Density-matrix conditions for an acyclic C₁₁H₁₃ non-Kekulé triradical in the Hubbard model

The molecule is C₁₁H₁₃, with the SMILES [CH2]C(=C)C=C([CH2])C(=C)C([CH2])=C. Its 11 carbons, numbered in that order, have one π orbital each, and the 10 bonds are 1–2–3, 4–5–6, 7–8, 9–10, 2–4, 5–7, 7–9 and 9–11. The Hamiltonian is H = −t Σ hᵢⱼ + U Σ nᵢ↑nᵢ↓, where hᵢⱼ = Σσ (c†ᵢσ cⱼσ + h.c.) hops along a bond. Here t = 1 and U = 2, so energies are in units of t.

We bound E₀, the lowest energy of this finite lattice model with 11 π electrons and any spin, by minimizing ⟨H⟩ under conditions that every two-electron density matrix obeys. The dual solutions are verified in interval arithmetic.

Bounds are rounded outwards (lower ones down, upper ones up, after a tiny safety margin that can shift even round values). Gaps, gains and their percentages come from the printed numbers.

The Hückel levels are ±2.197, ±1.776, ±1.271, ±0.638 and 0 (three times), so 11 free electrons leave an open shell, with three in the three orbitals at 0. The best determinant found, with Sᶻ = 3/2, gives E₀ ≤ −7.359 and a Lanczos vector of spin 3/2 over 213,444 determinants gives E₀ ≤ −7.867, a correlation energy of 0.508.

Averaged over spin rotations and the four permutations of the atoms that preserve H, the one- and two-electron density matrices have 2023 distinct entries, which fix ⟨H⟩ and are tied by ⟨Σnᵢ⟩ = 11 and ⟨c†c(Σnᵢ − 11)⟩ = 0. Condition D asks for ⟨A†A⟩ ≥ 0 for every combination A of products cc, which gives blocks of 66 singlet and 55 triplet pairs. Alone, it lets all 55 electron pairs take the ground state of two electrons with the one-body terms divided by 10. That energy is at least −0.4016 for a singlet and −0.3973 for a triplet, so E₀ ≥ 55×(−0.4016) = −22.0880. This puts 8.70 electrons in one orbital.

Q does the same for c†c†, and G for c†c less a constant, with 121 charge and 121 spin operators. T1 and T2 ask for ⟨A†A + AA†⟩ ≥ 0 with A made of ccc or of c†cc, in which three-electron terms cancel. Here their terms lie on at most two atoms or on one of the 13 connected triples. Symmetry splits the blocks further.

conditions | largest block | seconds | E₀ ≥ | gap/correlation energy
DQ | 47 | 3.4 | −9.316 | 285%
DG | 83 | 10 | −8.108 | 47%
DQG | 83 | 12 | −8.067 | 39%
DQG + T1 | 94 | 15 | −7.997 | 26%
DQG + T2 terms within a bond | 83 | 12 | −8.067 | 39%
DQG + T2 terms on any two atoms | 231 | 18 | −7.990 | 24%
DQG + T1 + T2 | 291 | 31 | −7.953 | 17%
DQG at Sᶻ = ½, without the spin average | 165 | 150 | −8.052 | 36%

The optima found violate the missing conditions by these lowest eigenvalues, for A with a unit vector of coefficients over distinct products of spin orbitals.

optimum | Q (singlet, triplet) | G (charge, spin) | T1 (spin ½, 3/2) | T2 (spin ½, 3/2)
D | −4.3, −4.3 | −18, −39 | −3.3, −2.4 | −20, −19
DQ | imposed | −0.44, −0.35 | −0.077, −0.037 | −0.45, −0.37
DG | −0.053, −0.0060 | imposed | −0.048, −0.020 | −0.069, −0.021
DQG | imposed | imposed | −0.0097, −0.017 | −0.026, −0.018
DQG + T1 | imposed | imposed | imposed | −0.034, −0.010

A most violated T2 operator at the DQG optimum has 3.88%, 96.11% and 0.01% of its weight on one, two and three atoms. Of the 0.114 that T1 and T2 gain together, T1 alone brings 61% and T2 within bonds 0%. Taking one block out of DQG lowers its unrounded bound by 0.216 for G's spin block, 0.082 for G's charge block, 0.040 for D's singlets and 0.040 for Q's singlets, and by under 0.001 for D's triplets or Q's triplets. Some of the uncertified optimal moments compare with the symmetry-averaged trial state's as follows.

moment | DQ | DQG | all five | trial state
⟨n₁↑n₁↓⟩ | 0.051 | 0.087 | 0.092 | 0.097
⟨n₂↑n₂↓⟩ | 0.094 | 0.177 | 0.186 | 0.188
⟨n₄↑n₄↓⟩ | 0.064 | 0.122 | 0.136 | 0.144
⟨n₅↑n₅↓⟩ | 0.091 | 0.170 | 0.181 | 0.185
⟨n₆↑n₆↓⟩ | 0.063 | 0.105 | 0.111 | 0.120
⟨h₁₂⟩ | 1.145 | 1.119 | 1.120 | 1.130
⟨h₂₄⟩ | 0.858 | 0.947 | 0.962 | 0.941
⟨h₄₅⟩ | 1.058 | 1.051 | 1.068 | 1.052
⟨h₅₆⟩ | 1.327 | 1.272 | 1.276 | 1.315
⟨h₅₇⟩ | 0.639 | 0.754 | 0.753 | 0.716
⟨S₁·S₂⟩ | −0.579 | −0.261 | −0.241 | −0.235
⟨S₂·S₄⟩ | −0.326 | −0.175 | −0.164 | −0.153
⟨S₄·S₅⟩ | −0.488 | −0.203 | −0.202 | −0.190
⟨S₅·S₆⟩ | −0.694 | −0.314 | −0.298 | −0.301
natural occupation 5 | 1.000 | 1.000 | 1.000 | 1.000
natural occupation 6 | 1.000 | 1.000 | 1.000 | 1.000
natural occupation 7 | 1.000 | 1.000 | 0.999 | 1.000

As U varies, the first three rungs give these lower bounds.

U | best determinant | trial spin | E₀ ≤ | DQ | DG | DQG | last gap/correlation energy
−4 | −25.426 | 1/2 | −26.506 | −220.001 | −27.976 | −27.863 | 126%
1 | −9.446 | 3/2 | −9.607 | −10.233 | −9.692 | −9.676 | 43%
2 | −7.359 | 3/2 | −7.867 | −9.316 | −8.108 | −8.067 | 39%
4 | −4.597 | 3/2 | −5.451 | −8.086 | −5.928 | −5.867 | 49%
8 | −2.449 | 3/2 | −3.142 | −6.588 | −3.710 | −3.666 | 76%
16 | −1.243 | 3/2 | −1.640 | −4.950 | −2.071 | −2.057 | 105%